Li₃H⁹⁺ as an irregular cluster: a lower bound from the local energy of a combination of Slater functions

An electron moves around these fixed nuclei, with positions (x, y, z) in bohr:
  1: charge 1 at (1.4, −0.4, −0.3)
  2: charge 3 at (0.5, 0.4, 0.4)
  3: charge 3 at (−0.3, 0.3, −0.5)
  4: charge 3 at (−0.4, −0.7, 0.1)
E is the ground-state energy. In atomic units, without the constant repulsion between the nuclei, H = −∇²/2 + V, where V is the sum over the nuclei of −(charge)/(distance from the nucleus). Write Δ for ∇².
A variational calculation with many Gaussians gives E ≈ −10.860 (computed). The task is to prove a lower bound without a basis set.

Terms that are alike share a coefficient, and are written as sums:
  Σ is over all the nuclei
  Σ_B is over nucleus 2
  Σ_K is over the pair (3, 4), 1.2 apart
  Σ_L is over the pair (2, 3), 1.2 apart
  Σ_M is over the pair (1, 2), 1.4 apart
  Σ_N is over the pair (2, 4), 1.5 apart
  Σ_P is over the pair (1, 4), 1.9 apart
  Σ_T is over the triple (2, 3, 4)
  Σ_U is over the triple (1, 2, 3)
Inside a sum, a, b and d are the electron's distances from the first, second and third nucleus. So |∇a| = 1 and Δa = 2/a, and c = ∇a·∇b is the cosine of the angle between the directions to the two nuclei. Also r² = x² + y² + z².

For a positive function P, which may have cusps but no kink across a surface, the local energy of φ = P is
  W = Hφ/φ = V − ΔP/(2P).
For any state ψ, integration by parts gives ⟨ψ|H − W|ψ⟩ = ∫|∇ψ − ψ∇φ/φ|²/2 ≥ 0, so E ≥ inf W (Barta's inequality). If P is a linear combination of fixed functions, W ≥ a given bound is one linear constraint on the coefficients for each point, so the best bound comes from linear programs, and needs no integrals. Only a few constraints are active. Adding a multiple of f to P changes W at the rate ((V − W)f − Δf/2)/P. The sum of these rates, weighted by the active constraints' Lagrange multipliers, is the rate at which the best bound starts to change, so it gives the coefficient's sign. The exception is an f that outgrows P far away, as a negative coefficient would then make P negative. Limits are for ε → 0⁺. Where W diverges, the constraint is that its leading coefficient is not negative, and the rates are those of that coefficient. The rates use the printed coefficients. Multipliers and optimized values are only computed. The multipliers add up to 1, apart from those where W diverges, and negligible ones are left out. “Proved” means that P > 0 and W ≥ the bound were verified for all configurations by interval arithmetic on boxes, with 1/r as a coordinate far away, and with each pole bounded through its coefficient. Proved bounds are rounded down, and the gaps and their percentages come from the bounds and E as printed.

Far away, W tends to −k²/2 if P falls off as exp(−kr), so the bound can only approach E if k ≤ √(−2E) ≈ 4.66. Start with equal orbitals on all the nuclei, P = Σ(exp(−4.2a)). At a nucleus, W has a pole with coefficient 4.2/P minus the charge. For one nucleus of each kind:
  nucleus 1: P ≈ 1.004, coefficient 3.183
  nucleus 2: P ≈ 1.011, coefficient 1.154
  nucleus 3: P ≈ 1.014, coefficient 1.142
  nucleus 4: P ≈ 1.010, coefficient 1.158
No pole is negative, and E ≥ −16 is proved, which leaves a gap of 5.1 to the computed E. W is lowest at (0, −0.04, 0.03), 0.70 from nucleus 3, which is constraint (1).

Each new term comes from a scan of simple ones, with exponents and constants sized from the variational calculation. Every candidate in turn is added, with all the coefficients roughly optimized, and is set aside if that fails or makes them very large. One of the rest is picked by how close its bound comes to the computed E, with a penalty for a long formula. The other candidates shown are sampled afterwards, favouring those that gain, but leaving out any that beat it or nearly tie. Pairs of the candidates shown are tried too, though some may be skipped. A pair is kept only if it looks clearly better than those tried that include the term picked and have no tiny coefficient. The search also tries dropping a term that it added earlier. These tries are reported only when they are adopted.

Round 1. About 210 candidates are tried for a term βf, including these:
  f = Σ_T((a + b + d) exp(−1.4a − 1.4b − 1.4d)). It outgrows P far away, so β ≥ 0.
  f = Σ_T(exp(−1.4a − 1.4b − 1.4d)).
  f = Σ_L((a² − b²) exp(−6a)), Δf = Σ_L((−36a + 12b²/a + 36a² − 36b² + 24bc) exp(−6a)).
  f = Σ_L(exp(−3.36a − 0.84b)), Δf = Σ_L((−6.72/a − 1.68/b + 0.7056(17 + 8c)) exp(−3.36a − 0.84b)).
  f = Σ_K((a² − b²) exp(−6a)), Δf = Σ_K((−36a + 12b²/a + 36a² − 36b² + 24bc) exp(−6a)).
  f = Σ_N(exp(−0.84a − 3.36b)), Δf = Σ_N((−1.68/a − 6.72/b + 0.7056(17 + 8c)) exp(−0.84a − 3.36b)).
  f = Σ_P(ab exp(−2.1a − 2.1b)), Δf = Σ_P((2a/b + 2b/a − 4.2a(2 + c) − 4.2b(2 + c) + 2c + 8.82ab(1 + c)) exp(−2.1a − 2.1b)). It outgrows P far away, so β ≥ 0.
With all the coefficients optimized again:
  f | rate at (1) | best β | bound
  Σ_T((a + b + d) exp(−1.4a − 1.4b − 1.4d)) | 5.1 | 3.2 | −12.2
  Σ_T(exp(−1.4a − 1.4b − 1.4d)) | 2.8 | 19 | −12.5
  Σ_L((a² − b²) exp(−6a)) | 0.89 | 0.27 | −15.8
  Σ_L(exp(−3.36a − 0.84b)) | 1.2 | 4.8 | −15.3
  Σ_K((a² − b²) exp(−6a)) | 1.3 | 0.28 | −15.7
  Σ_N(exp(−0.84a − 3.36b)) | 1.4 | 11 | −14.9
  Σ_P(ab exp(−2.1a − 2.1b)) | 0.39 | 20 | −14.1
Keep Σ_T((a + b + d) exp(−1.4a − 1.4b − 1.4d)), so that P = Σ(exp(−4.2a)) + β Σ_T((a + b + d) exp(−1.4a − 1.4b − 1.4d)).
With β = 3, E ≥ −12.21 is proved, which leaves a gap of 1.4.
At the optimum, the active constraint is:
  (1) (−0.2, 0.14, −0.3), 0.27 from nucleus 3: multiplier 1

Round 2. About 210 candidates are tried for a term γf, including these:
  f = Σ_K((a − b) exp(−4.2a)), Δf = Σ_K((2/a − 2/b − 16.8 + 8.4b/a + 17.64a − 17.64b + 8.4c) exp(−4.2a)).
  f = Σ_P(b² exp(−4.2a)), Δf = Σ_P((6 − 8.4b²/a + 17.64b² − 16.8bc) exp(−4.2a)). It outgrows P far away, so γ ≥ 0.
  f = Σ_L(a exp(−4.2b)), Δf = Σ_L((2/a − 8.4a/b + 17.64a − 8.4c) exp(−4.2b)).
  f = Σ_K((a² − b²) exp(−6a)).
  f = Σ_T(abd exp(−1.4a − 1.4b − 1.4d)). It outgrows P far away, so γ ≥ 0.
  f = Σ_L(exp(−0.84a − 3.36b)), Δf = Σ_L((−1.68/a − 6.72/b + 0.7056(17 + 8c)) exp(−0.84a − 3.36b)).
With all the coefficients optimized again:
  f | rate at (1) | best γ | bound
  Σ_K((a − b) exp(−4.2a)) | 2.0 | 0.18 | −11.99
  Σ_P(b² exp(−4.2a)) | −0.017 | no gain (meaning under about 1% of what is left to gain)
  Σ_L(a exp(−4.2b)) | −1.2 | −0.13 | −12.12
  Σ_K((a² − b²) exp(−6a)) | 3.9 | 0.11 | −11.89
  Σ_T(abd exp(−1.4a − 1.4b − 1.4d)) | −0.16 | no gain
  Σ_L(exp(−0.84a − 3.36b)) | 0.88 | 0.62 | −11.92
Keep Σ_K((a² − b²) exp(−6a)), so that P = Σ(exp(−4.2a)) + β Σ_T((a + b + d) exp(−1.4a − 1.4b − 1.4d)) + γ Σ_K((a² − b²) exp(−6a)).
With γ = 0.1 and β = 3.2, E ≥ −11.9 is proved, which leaves a gap of 1.0.
At the optimum, the active constraints are:
  (1) (0.92, 0.11, 0.11), 0.59 from nucleus 2: multiplier 0.53
  (2) (−0.118, 0.372, −0.365), 0.24 from nucleus 3: multiplier 0.47
One more step was tried here, but is left out, as it gained little or was not proved.

Round 3. So far k = 4.2. Try other values in P = Σ(exp(−ka)) + β Σ_T((a + b + d) exp(−ka/3 − kb/3 − kd/3)) + γ Σ_K((a² − b²) exp(−6a)), with k/3 rounded up to two digits, optimizing the coefficients for each:
  k = 3.3: −12.95
  k = 3.7: −12.27
  k = 4: −11.88
  k = 4.2: −11.89
  k = 4.3: −12.06
  k = 4.6: −12.63
Keep k = 4, so that P = Σ(exp(−4a)) + β Σ_T((a + b + d) exp(−1.4a − 1.4b − 1.4d)) + γ Σ_K((a² − b²) exp(−6a)).
With γ = 0.1 and β = 2.9, E ≥ −11.89 is proved, which leaves a gap of 1.0.
At the optimum, the active constraints are:
  (1) (−0.11, 0.27, −0.29), 0.28 from nucleus 3: multiplier 0.53
  (2) (0.31, 0.31, 0.12), 0.35 from nucleus 2: multiplier 0.43
  (3) (−0.26, 0.38, −0.51), 0.090 from nucleus 3: multiplier 0.04

Round 4. About 210 candidates are tried for a term δf, including these:
  f = Σ_M(exp(−4a)/(2 + b)), Δf = Σ_M((−8/(a(2 + b)) + 16/(2 + b) − 2/(b(2 + b)²) + 8c/(2 + b)² + 2/(2 + b)³) exp(−4a)).
  f = Σ_U((a + b + d) exp(−1.4a − 1.4b − 1.4d)).
  f = Σ_L((a − b) exp(−4a)), Δf = Σ_L((2/a − 2/b − 16 + 8b/a + 16a − 16b + 8c) exp(−4a)).
  f = Σ_L(b² exp(−4a)), Δf = Σ_L((6 − 8b²/a + 16b² − 16bc) exp(−4a)). It outgrows P far away, so δ ≥ 0.
  f = Σ_T(exp(−1.4a − 1.4b − 1.4d)).
With all the coefficients optimized again:
  f | rates at (1), (2), (3) | weighted sum | best δ | bound
  Σ_M(exp(−4a)/(2 + b)) | −0.0086, −0.026, −0.0078 | −0.016 | −1.4 | −11.86
  Σ_U((a + b + d) exp(−1.4a − 1.4b − 1.4d)) | −0.018, 0.17, −0.73 | 0.034 | no gain
  Σ_L((a − b) exp(−4a)) | 0.18, 2.9, −0.20 | 1.3 | 0.26 | −11.86
  Σ_L(b² exp(−4a)) | −0.24, −4.5, −0.035 | −2.1 | no gain
  Σ_T(exp(−1.4a − 1.4b − 1.4d)) | 0.12, 0.16, −0.48 | 0.11 | 0.98 | −11.79
Keep Σ_T(exp(−1.4a − 1.4b − 1.4d)), so that P = Σ(exp(−4a)) + β Σ_T((a + b + d) exp(−1.4a − 1.4b − 1.4d)) + γ Σ_K((a² − b²) exp(−6a)) + δ Σ_T(exp(−1.4a − 1.4b − 1.4d)).
With δ = 1, γ = 0.09 and β = 2.6, E ≥ −11.8 is proved, which leaves a gap of 0.94.

Round 5. About 210 candidates are tried for a term ηf, including these:
  f = Σ_M((b − a) exp(−4b)), Δf = Σ_M((−2/a + 2/b − 16 + 8a/b − 16a + 16b + 8c) exp(−4b)).
  f = Σ_M(exp(−0.8a − 3.2b)), Δf = Σ_M((−1.6/a − 6.4/b + 0.64(17 + 8c)) exp(−0.8a − 3.2b)).
  f = Σ_M(exp(−2a − 2b)), Δf = Σ_M((−4/a − 4/b + 8 + 8c) exp(−2a − 2b)).
  f = Σ_K((a − b) exp(−4a)), Δf = Σ_K((2/a − 2/b − 16 + 8b/a + 16a − 16b + 8c) exp(−4a)).
With all the coefficients optimized again:
  f | best η | bound
  Σ_M((b − a) exp(−4b)) | 0.15 | −11.60
  Σ_M(exp(−0.8a − 3.2b)) | 0.25 | −11.67
  Σ_M(exp(−2a − 2b)) | 0.29 | −11.65
  Σ_K((a − b) exp(−4a)) | −0.20 | −11.72
Keep Σ_M((b − a) exp(−4b)), so that P = Σ(exp(−4a)) + β Σ_T((a + b + d) exp(−1.4a − 1.4b − 1.4d)) + γ Σ_K((a² − b²) exp(−6a)) + δ Σ_T(exp(−1.4a − 1.4b − 1.4d)) + η Σ_M((b − a) exp(−4b)).
With η = 0.15, δ = 5, γ = 0.06 and β = 1.3, E ≥ −11.61 is proved, which leaves a gap of 0.75.

Round 6. About 210 candidates are tried for a term ζf, including these:
  f = Σ_B(a² exp(−6a)), Δf = Σ_B((6 − 36a + 36a²) exp(−6a)).
  f = z exp(−6√(0.5 + r²)), Δf = (36r²z/(0.5 + r²) + 6r²z/((0.5 + r²)√(0.5 + r²)) − 30z/√(0.5 + r²)) exp(−6√(0.5 + r²)).
  f = exp(−4√(0.5 + r²)), Δf = (16r²/(0.5 + r²) + 4r²/((0.5 + r²)√(0.5 + r²)) − 12/√(0.5 + r²)) exp(−4√(0.5 + r²)).
  f = Σ_K(exp(−0.8a − 3.2b)), Δf = Σ_K((−1.6/a − 6.4/b + 0.64(17 + 8c)) exp(−0.8a − 3.2b)).
  f = z exp(−6√(0.2 + r²)), Δf = (36r²z/(0.2 + r²) + 6r²z/((0.2 + r²)√(0.2 + r²)) − 30z/√(0.2 + r²)) exp(−6√(0.2 + r²)).
With all the coefficients optimized again:
  f | best ζ | bound
  Σ_B(a² exp(−6a)) | no gain
  z exp(−6√(0.5 + r²)) | −4.6 | −11.59
  exp(−4√(0.5 + r²)) | −2.6 | −11.46
  Σ_K(exp(−0.8a − 3.2b)) | no gain
  z exp(−6√(0.2 + r²)) | −2.4 | −11.58
Keep exp(−4√(0.5 + r²)), so that P = Σ(exp(−4a)) + β Σ_T((a + b + d) exp(−1.4a − 1.4b − 1.4d)) + γ Σ_K((a² − b²) exp(−6a)) + δ Σ_T(exp(−1.4a − 1.4b − 1.4d)) + η Σ_M((b − a) exp(−4b)) + ζ exp(−4√(0.5 + r²)).
With ζ = −2.6, η = 0.15, δ = 6, γ = 0.03 and β = 2.64, E ≥ −11.48 is proved, which leaves a gap of 0.62.

So far, P = Σ(exp(−4a)) + 2.64 Σ_T((a + b + d) exp(−1.4a − 1.4b − 1.4d)) + 0.03 Σ_K((a² − b²) exp(−6a)) + 6 Σ_T(exp(−1.4a − 1.4b − 1.4d)) + 0.15 Σ_M((b − a) exp(−4b)) − 2.6 exp(−4√(0.5 + r²))
gives E ≥ −11.48. The gap is 5.7% of the binding energy, −E.

The search went further. Those steps are left out, as each gained little or was not proved, but they did lead to a better bound. The best one proved is E ≥ −11.44, which leaves a gap of 0.58, and comes from
  P = Σ(exp(−4a)) + 2.8 Σ_T((a + b + d) exp(−1.4a − 1.4b − 1.4d)) + 6 Σ_T(exp(−1.4a − 1.4b − 1.4d)) + 0.14 Σ_M((b − a) exp(−4b)) − 2.6 exp(−4√(0.5 + r²)) − 0.5 Σ_N(exp(−0.8a − 3.2b)).